Two-electron density-matrix bounds for quartet CrB, (9e, 10o)

The bond length is set to 1.75 Å. H is the Coulomb Hamiltonian of 9 electrons in the 10 natural orbitals of a ⁴A₂ CASSCF/cc-pVDZ solution, with 10 inner orbitals (6 a₁, 2 b₁, 2 b₂) kept full. This finite model is defined by its integrals in double precision, and its lower bounds say nothing about the continuum.

Orbitals (C2v labels; main atomic weights):
1 (a₁): σ; B 2s 85%, Cr 4s 9%
2 (b₁), 3 (b₂): π; Cr 3d 56%, B 2p 43%
4 (a₁), 5 (a₂): Cr 3dδ
6 (a₁): σ on Cr; Cr 3d 84%
7 (b₁), 8 (b₂): π*; B 2p 54%, Cr 3d 44%
9 (a₁): B 2pσ
10 (a₁): σ*; Cr 4s 55%, B 2s 10%, non-valence 27%

The determinant Φ with occupations |2221110000⟩ and unpaired spins up lies at −1067.6639 hartree. E is H's lowest quartet eigenvalue, in millihartree (mEh) from there, and −E will be called the correlation energy. How closely does each positivity condition bound E, and what does it forbid?

Energy bounds are rounded outwards (lower ones down, upper ones up). The gaps and percentages that follow come from the printed numbers, and are rounded down where marked ≥.

⟨H⟩ is linear in the one- and two-electron density matrices (the moments), so its minimum under conditions that every state obeys is a lower bound, here certified in interval arithmetic. The minimizing moments are called the optimum. With annihilators a, occupations n = a†a and their total N, ⟨B†B⟩ ≥ 0 for any linear combination B of monomials aa (D), a†a† (Q) or a†a (G). For aaa (T1) or a†aa (T2), the three-electron terms cancel in ⟨B†B + BB†⟩ ≥ 0. T2′ is ⟨B†B + CC†⟩ ≥ 0, where C is of type a†aa and B adds single annihilators to it. The moments are averaged over the quartet (Ψ's below, too), and obey the sum rules ⟨S²⟩ = 15/4 and ⟨X(N − 9)⟩ = 0 for X = 1 or a†a. So the 9 electrons form 21/2 singlet and 51/2 triplet pairs, and the 11 holes 16 and 39. The 755 distinct moments fill blocks of these sizes.
operators | A₁ | A₂ | B₁ | B₂
D, Q, spin 0 | 22 | 9 | 12 | 12
D, Q, spin 1 | 12 | 9 | 12 | 12
G, spin 0 | 34 | 18 | 24 | 24
G, spin 1 | 34 | 18 | 24 | 24
T1, spin 1/2 | 93 | 73 | 82 | 82
T1, spin 3/2 | 24 | 32 | 32 | 32
T2, spin 1/2 | 284 | 220 | 248 | 248
T2, spin 3/2 | 117 | 105 | 114 | 114

H couples Φ by V = 33 mEh to a function with occupations |2121111000⟩ that lies Δ = 72 above it, so those two alone reach about Δ/2 − √(V² + Δ²/4) = −13. Full CI (5,008 ⁴A₂ functions) gives a state Ψ with the leading weights |2221110000⟩ 0.655, |2121111000⟩ 0.064, |2211110100⟩ 0.064, |2021112000⟩ 0.043, |2201110200⟩ 0.043, |2111111100⟩ 0.041 and occupations 1.943, 1.729, 1.729, 1.000, 1.000, 0.979, 0.270, 0.270, 0.053, 0.027. Another quartet lies only about 32 mEh higher, so an optimum may resemble a mixture of states more than Ψ. Ψ proves E ≤ −228.23 and is numerically exact, so a lower bound's gap to that is its own slack. Among cheaper upper bounds, CISD (250 functions) gives −184, CISDT (1,268 functions) gives −201 and CISDTQ (3,113 functions) gives −225.3, with excitations counted by orbital occupations.

In the ladder, Pauli caps each spin orbital at one electron. An eigenvalue is the least value of a condition's mean square over B with coefficients of norm 1, and the last column has those below −10⁻⁵ of the next two conditions, at each optimum.
conditions | E ≥ | gap | gap over −E | seconds | eigenvalues
D | −5478 | 5249.77 | 2300% | 0.6 | Q −3.5, G −16
D+Pauli | −4601 | 4372.77 | 1916% | 0.8 | Q −1.0, G −4.8
DQ | −3669 | 3440.77 | 1508% | 0.8 | G −3.2, T1 −0.50
DG | −308.9 | 80.67 | 35% | 1 | Q −0.14, T1 −0.16
DQG | −294.7 | 66.47 | 29% | 1.2 | T1 −0.045, T2 −0.058
DQG+T1 | −272.4 | 44.17 | 19% | 2.7 | T2 −0.031, T2′ −0.054
DQG+T2 | −256.2 | 27.97 | 12% | 17 | T1 −0.023, T2′ −0.023
DQG+T1+T2 | −254.1 | 25.87 | 11% | 20 | T2′ −0.020
DQG+T1+T2′ | −239.16 | 10.93 | 4.8% | 19 | –

D alone lets orbital 6 [σ on Cr] hold 3.82 electrons, and Pauli closes 17% of the D gap.

The D+Pauli optimum violates Q, for example on orbital 6 [σ on Cr]. For B = a†₆↑a†₆↓, B†B = (1−n₆↑)(1−n₆↓) = 1 − n₆↑ − n₆↓ + n₆↑n₆↓ has the mean 0.027 in Ψ, but −0.688 in that optimum. In all, Q closes 21% of the D+Pauli gap. Imposing this inequality alone gives E ≥ −4593, or 0.9% of the gain from Q.

The DQ optimum violates G, for example on orbitals 5 [Cr 3dδ] and 9 [B 2pσ]. For B = a†₉↑a₅↓, B†B = n₅↓(1−n₉↑) = n₅↓ − n₅↓n₉↑ has the mean 0.488 in Ψ, but −0.504 in that optimum. In all, G closes 98% of the DQ gap. Imposing this inequality alone gains next to nothing. All of G on these 2 orbitals gains next to nothing.

Q closes 18% of the DG gap. Its eigenvalue −0.14 at that optimum belongs to B = 0.60 a†₆↑a†₆↓ + 0.44 a†₂↑a†₂↓ + 0.44 a†₃↑a†₃↓ + 0.38 a†₁↑a†₁↓ + 0.14 a†₉↑a†₉↓ + …

The DQG optimum violates T1, for example on orbitals 2 [π] and 7 [π*]. For B = a₇↑a₂↓a₂↑ (braces are anticommutators), {B†, B} = n₂↑n₂↓n₇↑ + (1−n₂↑)(1−n₂↓)(1−n₇↑) = 1 − n₂↑ − n₂↓ − n₇↑ + n₂↑n₂↓ + n₂↑n₇↑ + n₂↓n₇↑ has the mean 0.003 in Ψ, but −0.026 in that optimum. In all, T1 closes 34% of the DQG gap. Imposing this inequality alone gains next to nothing. All of T1 on these 2 orbitals gains next to nothing.

The DQG optimum violates T2, for example on orbitals 2 [π], 7 [π*] and 9 [B 2pσ]. Take B₁ = a†₉↓a₇↑a₂↓ and B₂ = a†₉↑a₇↑a₂↑.
rounded mean of | Ψ | DQG
{B₁†, B₁} = n₂↓n₇↑(1−n₉↓) + (1−n₂↓)(1−n₇↑)n₉↓ = n₉↓ + n₂↓n₇↑ − n₂↓n₉↓ − n₇↑n₉↓ | 0.034 | 0.015
{B₂†, B₂} = n₂↑n₇↑(1−n₉↑) + (1−n₂↑)(1−n₇↑)n₉↑ | 0.038 | 0.006
{B₁†, B₂} = −[n₇↑ + (1−n₇↑)]a†₂↓a†₉↑a₉↓a₂↑ = −a†₂↓a†₉↑a₉↓a₂↑ | −0.002 | −0.021
In the last column the cross term's size exceeds the Cauchy–Schwarz limit √(0.015×0.006) = 0.009. For B = B₁ + B₂, ⟨B†B + BB†⟩ = 0.015 + 0.006 − 2×0.021 = −0.021, against 0.068 in Ψ. In all, T2 closes 58% of the DQG gap. Imposing this 2×2 block alone gains next to nothing. All of T2 on these 3 orbitals gives E ≥ −294.5, or 0.5% of the gain from T2.

The DQG+T1 optimum violates T2, for example on orbitals 1 [σ] and 6 [σ on Cr]. For B = a†₁↓a₆↑a₁↑, {B†, B} = n₁↑(1−n₁↓)n₆↑ + (1−n₁↑)n₁↓(1−n₆↑) = n₁↓ − n₁↑n₁↓ + n₁↑n₆↑ − n₁↓n₆↑ has the mean 0.012 in Ψ, but −0.003 in that optimum. In all, T2 closes 41% of the DQG+T1 gap. Imposing this inequality alone gains next to nothing. All of T2 on these 2 orbitals gains next to nothing.

T2′ closes 58% of the DQG+T1+T2 gap. Its eigenvalue −0.020 at that optimum belongs to B = 0.80 a₈↑ + 0.19 a₃↑ + 0.14 a†₈↓a₃↓a₃↑ − 0.13 a†₄↓a₄↑a₃↓ − 0.13 a†₅↓a₅↑a₃↓ + …

The optima's moments, here and above, are uncertified. In this selection, n with no arrow counts both spins, and S is an orbital's spin.
rounded mean of | Ψ | DQG+T1+T2′ | DQG+T1 | DQG | DQ
n₁ | 1.943 | 1.928 | 1.908 | 1.884 | 0.967
n₂, n₃ | 1.729 | 1.689 | 1.605 | 1.581 | 0.995
n₄, n₅ | 1.000 | 0.976 | 0.974 | 0.986 | 0.778
n₆ | 0.979 | 1.051 | 1.188 | 1.255 | 1.000
n₇, n₈ | 0.270 | 0.278 | 0.244 | 0.230 | 0.981
n₉ | 0.053 | 0.098 | 0.205 | 0.203 | 0.908
n₁₀ | 0.027 | 0.036 | 0.054 | 0.062 | 0.617
a†₇↑a†₇↓a₂↓a₂↑ | −0.221 | −0.215 | −0.214 | −0.209 | −0.497
a†₉↑a†₉↓a₁↓a₁↑ | −0.091 | −0.090 | −0.106 | −0.113 | 0.003
a†₁₀↑a†₁₀↓a₁↓a₁↑ | −0.037 | −0.041 | −0.060 | −0.077 | −0.005
S₄·S₅ | 0.249 | 0.236 | 0.234 | 0.242 | 0.000
S₄·S₆ | 0.239 | 0.219 | 0.190 | 0.183 | −0.237

So −239.16 ≤ E ≤ −228.23. CISD provably holds at least 184/294.7 ≥ 62.4% of the correlation energy by DQG, and 184/239.16 ≥ 76.9% by DQG+T1+T2′.